Certified bond orders and charges of a seven-site cluster with eight bonds in the Hubbard model

The seven sites have one orbital each, and the eight bonds are 1–2–3–4–5, 6–7, 1–4, 2–5 and 4–6. The Hamiltonian is H = −t Σ hᵢⱼ + U Σ nᵢ↑nᵢ↓, where hᵢⱼ = Σσ (c†ᵢσ cⱼσ + h.c.) hops along a bond. Here t = 1 and U = 6, so energies are in units of t.

Consider the lowest state of this finite lattice model with four electrons and total spin S = Sᶻ = 0, or the equal mixture if there are several. We bound its expectation values of 11 local operators X, such as h₆₇, n₇, n₁↑n₁↓ and S₆·S₇. A bond's order is ⟨hᵢⱼ⟩/2.

Bounds are rounded outwards (lower ones down, upper ones up, after a tiny safety margin that can shift even round values). Ratios and percentages come from the printed numbers.

The one-electron levels are ±2.578, ±1.164 and 0 (three times), so four free electrons close a shell below a gap of 1.164. A Lanczos vector of spin 0 over 441 determinants shows that the lowest singlet has ⟨H⟩ ≤ −5.4390, against −4.5509 for the best determinant found, a correlation energy of 0.8881. So that singlet's ⟨X⟩ lies between the least and greatest values over all moments that obey its ceiling on ⟨H⟩, make ⟨A†B⟩ a positive semidefinite matrix, and have ⟨A†Z⟩ = 0 for Z = Σnᵢ − 4 and the total Sᶻ and S⁺. Operators that lead to an impossible sector are set to annihilate the state. They are also invariant under spin rotations and the six permutations of the sites that preserve H. A and B run over 1, cᵢσ, nᵢ, nᵢ↑nᵢ↓, cᵢ↑cᵢ↓ and the spins Sᵢ and the families below, together with adjoints, spin-rotated images and i ↔ j.

level | added | moments | ⟨H⟩ ≥ | room under the ceiling | room/correlation energy | seconds for all X
1 | nᵢ↓cᵢ↑ on the 7 sites | 118 | −6.0767 | 0.6377 | 72% | 0.7
2 | Sᶻᵢcⱼ↑ + S⁻ᵢcⱼ↓ on the 8 bonds; Sᶻᵢcₖ↑ + S⁻ᵢcₖ↓ on the 8 pairs i, k two bonds apart | 313 | −5.5276 | 0.0886 | 10% | 3.8
3 | three-site density matrices, ρ ⪰ 0 on the 13 connected triples; c†ᵢσ cⱼσ′ and cᵢσ cⱼσ′ on the 8 bonds; Sᶻᵢ(nⱼ↓ − ½)cⱼ↑ + S⁻ᵢ(nⱼ↑ − ½)cⱼ↓ on the 8 bonds; nᵢcⱼ↑ on the 8 bonds | 813 | −5.4501 | 0.0111 | 1.2% | 33
4 | stationarity conditions, ⟨[H, A†B]⟩ = 0, true of any eigenstate, for A and B of the form cᵢ↑ or nᵢ↓cᵢ↑ | 829 | −5.4488 | 0.0098 | 1.1% | 33

Each end of each interval on ⟨X⟩ has its own verified certificate.

X | free electrons | level 1 | level 2 | level 3 | level 4 | symmetry-averaged trial state
h₁₂ | 0.891 | [0.40, 1.06] | [0.66, 0.91] | [0.756, 0.845] | [0.783, 0.820] | 0.806
h₁₄ | 0.713 | [0.26, 1.01] | [0.50, 0.79] | [0.596, 0.704] | [0.625, 0.669] | 0.647
h₄₆ | 1.069 | [−0.19, 1.41] | [0.60, 1.12] | [0.789, 0.966] | [0.834, 0.918] | 0.880
h₆₇ | 1.604 | [0.24, 1.67] | [0.78, 1.33] | [0.988, 1.191] | [1.066, 1.110] | 1.102
h₆₇ − h₁₄ | 0.891 | [−0.46, 1.08] | [0.09, 0.72] | [0.322, 0.554] | [0.408, 0.476] | 0.455
n₁ | 0.333 | [0.21, 0.77] | [0.32, 0.56] | [0.366, 0.424] | [0.380, 0.414] | 0.385
n₇ | 0.667 | [0.05, 1.10] | [0.49, 0.97] | [0.740, 0.886] | [0.778, 0.852] | 0.835
n₁↑n₁↓ | 0.028 | [−0.001, 0.050] | [0.000, 0.020] | [0.0042, 0.0109] | [0.0068, 0.0082] | 0.0071
n₆↑n₆↓ | 0.250 | [−0.001, 0.169] | [0.004, 0.090] | [0.0280, 0.0601] | [0.0387, 0.0458] | 0.0444
S₁·S₄ | −0.048 | [−0.53, 0.39] | [−0.124, −0.019] | [−0.0711, −0.0448] | [−0.0643, −0.0493] | −0.0544
S₆·S₇ | −0.241 | [−0.70, 0.70] | [−0.55, −0.11] | [−0.471, −0.328] | [−0.449, −0.347] | −0.421

Level 2 proves that ⟨h₆₇⟩ > ⟨h₁₄⟩ and that the interaction lowers ⟨n₁↑n₁↓⟩. Level 3 proves that the interaction lowers ⟨S₆·S₇⟩. Subtracting level 4's intervals of h₆₇ and h₁₄ would give [0.397, 0.485], 1.29 times as wide as bounding the difference itself.

A worse trial state raises the ceiling. At level 3 the interval for h₁₄ then grows like this:

ceiling raised by | room | interval | width/√room
0 | 0.0111 | [0.596, 0.704] | 1.0
0.01 | 0.0211 | [0.574, 0.723] | 1.0
0.03 | 0.0411 | [0.542, 0.749] | 1.0
0.2 | 0.2111 | [0.388, 0.857] | 1.0

From the first row to the third, the width goes as the room to the power 0.50, near the ½ expected if the least energy at fixed ⟨X⟩ is quadratic in ⟨X⟩.